Quantum bond vibrations in a C₁₃H₇⁺ skeleton with two four-membered rings, one six-membered ring and one seven-membered ring

In a Su–Schrieffer–Heeger model without Coulomb terms, 12 π electrons in all, each of spin ½, move on 13 carbon atoms, bonded along 1–2–3–4–5–6–7–8–9–10–11–12–13–5, 1–6, 4–12, 10–13. The one-electron matrix h has −t on each of the 16 bonds, and each t is the coordinate of its own untruncated oscillator, with the potential (t − 1)²/κ and the quantum ω. In units of an unstrained bond's hopping, κ = 0.4 and ω = 0.1. Enclose the ground energy E, counted from the free oscillators' zero-point energy.

Bounds are rounded outwards (lower ones down, upper ones up), and both terms of a bond's energy are rounded so as to lower it. The tables' gaps come from the printed numbers.

At t = 1, det(x + h) = x¹³ − 16x¹¹ + 91x⁹ − 232x⁷ − 2x⁶ + 271x⁵ + 4x⁴ − 128x³ − 4x² + 15x + 2. The occupied Hückel levels are −2.654, −1.900, −1.710, −1.194, −0.897, −0.479, which before rounding give −17.669. A Lewis structure that doubles 2–3, 4–12, 5–13, 6–7, 8–9, 10–11, at t = 1.4, gives E ≤ −6·2.4 = −14.4.

At any geometry the electrons' energy is at least −tr|X| − μ, with X = h − μ, and tr|X| ≤ tr(A + XA⁻¹X)/2 for every matrix A > 0. That is quadratic in the t's, so H lies above a set of softened harmonic oscillators. For μ = 0 and a diagonal A, each atom adds −A/2. A bond gains −ct², with c the mean of 1/A on its two atoms, and its ground energy is −c/(1 − κc) + (ω/2)(√(1 − κc) − 1).
A = 2, as in McClelland's bound, gives E ≥ −13·1 − 16(0.625 + 0.0053) = −23.0848. Better, take A = 1.8 on the seven atoms with two bonds and 2.2 on the six atoms with three bonds:
four bonds of type 2–2: c = 5/9, 1 − κc = 7/9, energy −0.7143 − 0.006
six bonds of type 2–3: c = 50/99, 1 − κc = 79/99, energy −0.633 − 0.0054
six bonds of type 3–3: c = 5/11, 1 − κc = 9/11, energy −0.5556 − 0.0048
So E ≥ −(7·1.8 + 6·2.2)/2 − 4·0.7203 − 6·0.6384 − 6·0.5604 = −22.974.

From above, relaxing the bonds to t = 1 + κp, with p the bond order, moves the levels to −3.19, −2.32, −2.13, −1.47, −1.11, −0.72, at an elastic cost of 2.114. From the unrounded levels, that determinant gives E ≤ −19.766, and mixing in states with one phonon and one electron–hole pair gives E ≤ −19.804 (30 ms). The unrounded levels' HOMO–LUMO gap goes from 0.638 to 0.998. The tables give upper minus lower bound relative to the upper bound's gain over Hückel, here 2.135. The choice A = |X|, with μ at the Fermi level, makes the inequality exact at one geometry. At the relaxed one its diagonal is 1.60, 1.67, 1.62, 1.87, 1.85, 1.95, 1.56, 1.66, 1.58, 1.87, 1.47, 1.74, 1.66. The first two rows are worked above, and each later bound is a separate certificate with a full matrix A.
A | E ≥ | gap
a number | −23.0848 | 154%
by number of bonds | −22.974 | 148%
|X| with every t ≈ 1.22 | −20.202 | 19%
|X| at the relaxed geometry | −19.923 | 5.6%
optimized (40 ms) | −19.920 | 5.4%

At the relaxed geometry the comparison potential touches the true one and is convex, so for classical nuclei that geometry is the global minimum (to 10⁻⁶ in energy). The optimized A leaves frequencies of 0.64, 0.73, 0.75, 0.77, 0.78, 0.78, 0.79, 0.80, 0.82, 0.83, 0.84, 0.87, 0.88, 0.89, 0.89, 0.91 times ω. Against the determinant it loses 0.154, 1.5% of that in the potential's minimum and 98.5% in zero-point energy, while the phonon admixture gains 0.038. Uncertified:
bonds | Hückel p | relaxed t | mean t in the lower bound
1–2 | 0.67 | 1.28 | 1.27
1–6 | 0.58 | 1.23 | 1.23
2–3 | 0.64 | 1.25 | 1.25
3–4 | 0.63 | 1.26 | 1.26
4–5 | 0.43 | 1.17 | 1.17
4–12, 5–6 | 0.47 | 1.18 | 1.18
5–13 | 0.61 | 1.26 | 1.25
6–7 | 0.55 | 1.22 | 1.22
7–8 | 0.68 | 1.27 | 1.27
8–9, 9–10 | 0.62 | 1.25 | 1.25
10–11 | 0.36 | 1.13 | 1.14
10–13 | 0.55 | 1.23 | 1.22
11–12 | 0.78 | 1.33 | 1.32
12–13 | 0.17 | 1.04 | 1.05

one change | range of relaxed t | E ≥, relaxed A | E ≥, optimized A | E ≤ | gap
ω = 0.03 | as above | −19.813 | −19.813 | −19.778 | 1.7%
ω = 0.3 | as above | −20.235 | −20.215 | −19.869 | 16%
ω = 0.5 | as above | −20.548 | −20.495 | −19.923 | 25%
ω = 1 | as above | −21.329 | −21.150 | −20.029 | 48%
κ = 0.1 | 1.02 to 1.08 | −18.235 | −18.235 | −18.201 | 6.4%
κ = 0.2 | 1.03 to 1.16 | −18.799 | −18.798 | −18.734 | 6.0%
κ = 0.3 | 1.04 to 1.24 | −19.361 | −19.360 | −19.268 | 5.8%
κ = 1.2 | 1.04 to 2.05 | −24.414 | −24.400 | −24.123 | 4.3%
κ = 1.5 | 1.02 to 2.34 | unstable | −26.090 | −25.757 | 4.1%